A two-dimensional donor in a disc with a magnetic field and a flux line: Temple and Lehmann bounds

In effective atomic units, H = ½(−i∇ + A)² − 1/r acts in the 2D continuum region r < 2, with ψ = 0 at r = 2. The vector potential A_φ = ½r + (1/3)/r describes a uniform field B = 1 and a line of 1/3 flux quanta at the centre. States go as e^(imφ). The wave function is regular at r = 0. Enclose E, the lowest level with m = 0. Levels are counted within that sector.

Bounds, including intermediate ones, are rounded outwards (lower ones down, upper ones up). Gaps and percentages come from the printed numbers.

If E < ρ ≤ E₂, the second level, then (H − E)(H − ρ) ≥ 0. That gives Temple's E ≥ ⟨H⟩ − variance/(ρ − ⟨H⟩) whenever ⟨H⟩ < ρ. Here ½(m/r + A_φ)² = (1/18)/r² + 1/6 + 0.125r², so the kinetic energy has angular momentum 1/3. The terms 1/6 + 0.125r² are at least 1/6. Removing the wall at r = 2 lowers every level, to the Coulomb level n = 1/3 + 3/2 = 11/6, so E₂ ≥ −1²/(2·(11/6)²) + 1/6 ≥ 0.01790. A share 0.4 of the kinetic energy holds −1/r above its level n = 5/6, −0.72/0.4. The other 0.6 sees the empty cavity, whose second level exceeds 4.549, so E₂ ≥ 0.6·4.549 − 0.72/0.4 + 1/6 ≥ 1.096. The tangent 1/r ≤ (1/18)/r² + 9/2 turns the empty cavity's Bessel order 1/3 into 0. That function's second positive zero exceeds 5.52, so E₂ ≥ 5.52²/8 − 9/2 + 1/6 ≥ −0.5246. Rounding down, take ρ = 1.

Put r = 2x and write the radial function as r^(1/3) f(x). On 0 < x < 1,
  Hf = [−3x f″ − 5f′ − (12 − 4x − 12x³)f]/(24x).
The measure is x^(5/3) dx, and f needs f(1) = 0. The first three basis functions are
  f₁ = 1 − x,  Hf₁ = −(7/24)/x + 2/3 − (1/6)x + ½x² − ½x³
  f₂ = x − x²,  Hf₂ = −(5/24)/x + 1/6 + (2/3)x − (1/6)x² + ½x³ − ½x⁴
  f₃ = x² − x³,  Hf₃ = −2/3 + (7/8)x + (2/3)x² − (1/6)x³ + ½x⁴ − ½x⁵
i, j | ⟨fᵢ, fⱼ⟩ | ⟨fᵢ, Hfⱼ⟩ | ⟨Hfᵢ, Hfⱼ⟩
1, 1 | 27/616 | −633/418880 | 35787877/751470720
1, 2 | 27/1309 | 60519/9634240 | ≈0.0513070577
2, 2 | 27/2380 | 1438977/125245120 | ≈0.0651455147
1, 3 | 27/2380 | 188193/31311280 | ≈0.0362264329
2, 3 | 27/3910 | 1828821/181605424 | ≈0.0592016367
3, 3 | 27/5980 | 634353/66038336 | ≈0.0710892825

Alone, f₁ has ⟨H⟩ = −211/6120 ≈ −0.034 and variance 1.085. Subtracting 1.085/1.034 ≈ 1.049 gives E ≥ −1.09.
The 2×2 secular equation ε² − 3.166098ε − 0.7914452 ≈ 0 has roots −0.23285 and 3.3990 (rounded up), so E ≤ −0.23285. Lehmann's vector, which maximizes the Temple bound, is near
  f = 3f₁ − 2f₂ = 3 − 5x + 2x²,
  Hf = −(11/24)/x + 5/3 − (11/6)x + (11/6)x² − (5/2)x³ + x⁴,
with ⟨H⟩ ≈ −0.2237 and variance 0.3322. Subtracting 0.3322/1.224 ≈ 0.2714 gives E ≥ −0.496.
The 3×3 secular equation ε³ − 13.12275ε² + 29.38193ε + 8.200891 ≈ 0 has roots −0.25054, 3.2257 and 10.148 (rounded up), so E ≤ −0.25054. Lehmann's vector is near
  f = 15f₁ − 20f₂ + 9f₃ = 15 − 35x + 29x² − 9x³,
  Hf = −(5/24)/x + 2/3 − (191/24)x + (101/6)x² − 19x³ + (29/2)x⁴ − (9/2)x⁵,
with ⟨H⟩ ≈ −0.24866 and variance 0.01101. Subtracting 0.01101/1.249 ≈ 0.00882 gives E ≥ −0.25748.

More polynomials close the gap, which is given relative to Δ = E₂ − E ≈ 3.38:
functions | Ritz upper | Temple with Ritz's vector | Lehmann lower | gap/Δ | seconds
1 | 0.0 | −1.1 | −1.1 | 0.33 | 0.002
2 | −0.23 | −0.51 | −0.50 | 0.080 | 0.003
3 | −0.2505 | −0.2608 | −0.2573 | 0.0020 | 0.004
4 | −0.25079 | −0.25131 | −0.25106 | 8.0e-5 | 0.004
6 | −0.25079668 | −0.25079823 | −0.25079729 | 1.8e-7 | 0.008
8 | −0.250796690769 | −0.250796691073 | −0.250796690865 | 2.8e-11 | 0.01

The lower bound that each floor gives, with three functions (the last is min Hψ/ψ for a polynomial with one node):
floor | ρ | Lehmann
free atom | 0.0179 | −0.28544
shared kinetic energy | 1.096 | −0.25668
inverse-square tangent | −0.5246 | no bound
local energy | 3.13 | −0.25086
At ρ = 1, raising the lower bound from −0.2573 to −0.250796690865 closes 95.6% of the 3-function gap.

Local-energy bounds on the lowest level at five values of m:
m | lower | upper
1 | 2.1355 | 2.1356
0 | −0.2508 | −0.2507
−1 | −0.0169 | −0.0168
−2 | 1.2010 | 1.2011
−3 | 2.5275 | 2.5276
So E lies below every level of m = 1, −1, −2 and −3.